9 repelling beads joined by 8 springs into a star with arms of 1, 1, 2 and 4 springs

Classical beads a to i move in three dimensions. Each of the springs ab, bc, cd, ce, cf, fg, gh, hi has the energy r²/2, and each of the 36 pairs of beads adds −ln r, r being their distance. Springs can cross. Enclose the lowest energy E₀.

Bounds are rounded outwards (lower ones down, upper ones up), the best c down, and energies in other dimensions up. Gaps come from the printed bounds.

For any w > 0, −ln r ≥ m(w) − wr²/2 with m = (1 + ln w)/2, and equality at w = 1/r². Giving each pair a weight w leaves Σ m(w) plus a quadratic form in the positions, with the matrix Ω = L − L(w), where L is the springs' graph Laplacian and L(w) that of the weights. So Ω ⪰ 0 proves E₀ ≥ Σ m(w).

Equal weights. The degrees are 1, 2, 4, 1, 1, 2, 2, 2, 1, and det(λ − L) = λ(λ − 1)²(λ⁶ − 14λ⁵ + 73λ⁴ − 176λ³ + 194λ² − 80λ + 9). Its lowest nonzero root, 0.1774, must cover the eigenvalue 9w of L(w), so w = 0.01971 (rounded down) and E₀ ≥ −52.68.

Paths. There are 8, 10, 8, 5, 4, 1 pairs at graph distances D = 1, 2, 3, 4, 5, 6. Try w = c/D². By Cauchy–Schwarz a pair's r² is at most D times the sum of r² along a shortest path, so it loads each spring there by c/D, shared equally among such paths. The loads, divided by c, are
cf: 1 + 4/2 + 5/3 + 5/4 + 4/5 + 1/6 = 6.8833
fg: 1 + 2/2 + 5/3 + 5/4 + 4/5 + 1/6 = 5.8833
bc: 1 + 4/2 + 4/3 + 2/4 + 2/5 + 1/6 = 5.4
gh: 1 + 2/2 + 2/3 + 4/4 + 4/5 + 1/6 = 4.6333
cd ce: 1 + 3/2 + 2/3 + 1/4 + 1/5 = 3.6167
ab: 1 + 1/2 + 3/3 + 1/4 + 1/5 + 1/6 = 3.1167
hi: 1 + 1/2 + 1/3 + 1/4 + 3/5 + 1/6 = 2.85
Loads up to 1 keep Ω ⪰ 0, so c ≈ 0.1453. The unrounded c gives m ≈ −0.4646, −1.1577, −1.5632, −1.8508, −2.0740, −2.2563 and E₀ ≥ −47.61. Testing Ω directly allows c = 0.2006, for −41.80.

Free weights. E is convex in the Gram matrix of the beads, so its minimum in 8 dimensions is easy to find, and its unrounded distances give the best w, here rounded down.
pairs | D | r | w | m
ab | 1 | 1.662 | 0.361 | −0.0094
bc | 1 | 2.509 | 0.158 | −0.4226
cd ce | 1 | 1.573 | 0.404 | 0.0468
cf | 1 | 2.926 | 0.116 | −0.5771
fg | 1 | 2.535 | 0.155 | −0.4322
gh | 1 | 2.145 | 0.217 | −0.2639
hi | 1 | 1.551 | 0.415 | 0.0603
ac | 2 | 4.171 | 0.0574 | −0.9289
bd be | 2 | 2.965 | 0.113 | −0.5902
bf | 2 | 5.249 | 0.0362 | −1.1593
cg | 2 | 5.461 | 0.0335 | −1.1981
de | 2 | 2.556 | 0.153 | −0.4387
df ef | 2 | 3.702 | 0.0729 | −0.8093
fh | 2 | 4.680 | 0.0456 | −1.0439
gi | 2 | 3.696 | 0.0731 | −0.8080
ad ae | 3 | 4.449 | 0.0505 | −0.9929
af | 3 | 6.872 | 0.0211 | −1.4292
bg | 3 | 7.740 | 0.0166 | −1.5492
ch | 3 | 7.606 | 0.0172 | −1.5314
dg eg | 3 | 6.101 | 0.0268 | −1.3097
fi | 3 | 6.231 | 0.0257 | −1.3306
ag | 4 | 9.332 | 0.0114 | −1.7371
bh | 4 | 9.866 | 0.0102 | −1.7927
ci | 4 | 9.157 | 0.0119 | −1.7156
dh eh | 4 | 8.194 | 0.0148 | −1.6066
ah | 5 | 11.439 | 0.00764 | −1.9372
bi | 5 | 11.408 | 0.00768 | −1.9346
di ei | 5 | 9.722 | 0.0105 | −1.7782
ai | 6 | 12.972 | 0.00594 | −2.0630
Ω has the diagonal 0.435, 1.184, 2.798, 0.155, 0.155, 1.455, 1.44, 1.258, 0.44, and exact elimination finds only the positive pivots 0.435, 0.245, 0.444, 0.004, 0.002, 0.325, 0.212, 0.03. So E₀ ≥ −38.323. Weights of 14 digits (<0.01 s) give −38.265425, and with the best of 150 descents in 3D,
−38.265425 ≤ E₀ ≤ −38.265424.

Relative to the spring energy, which the virial theorem fixes at 18, the gap is 80% with equal weights, 52% with paths, 20% with the best c and under 0.0001% with free weights. The relaxed optimum spans 3 dimensions (numerically), with Σx² = 162, 5.48, 3.27 along its principal axes. The best energies found in 1D (−37.0853) and in 2D (−38.2008) obey the same bound.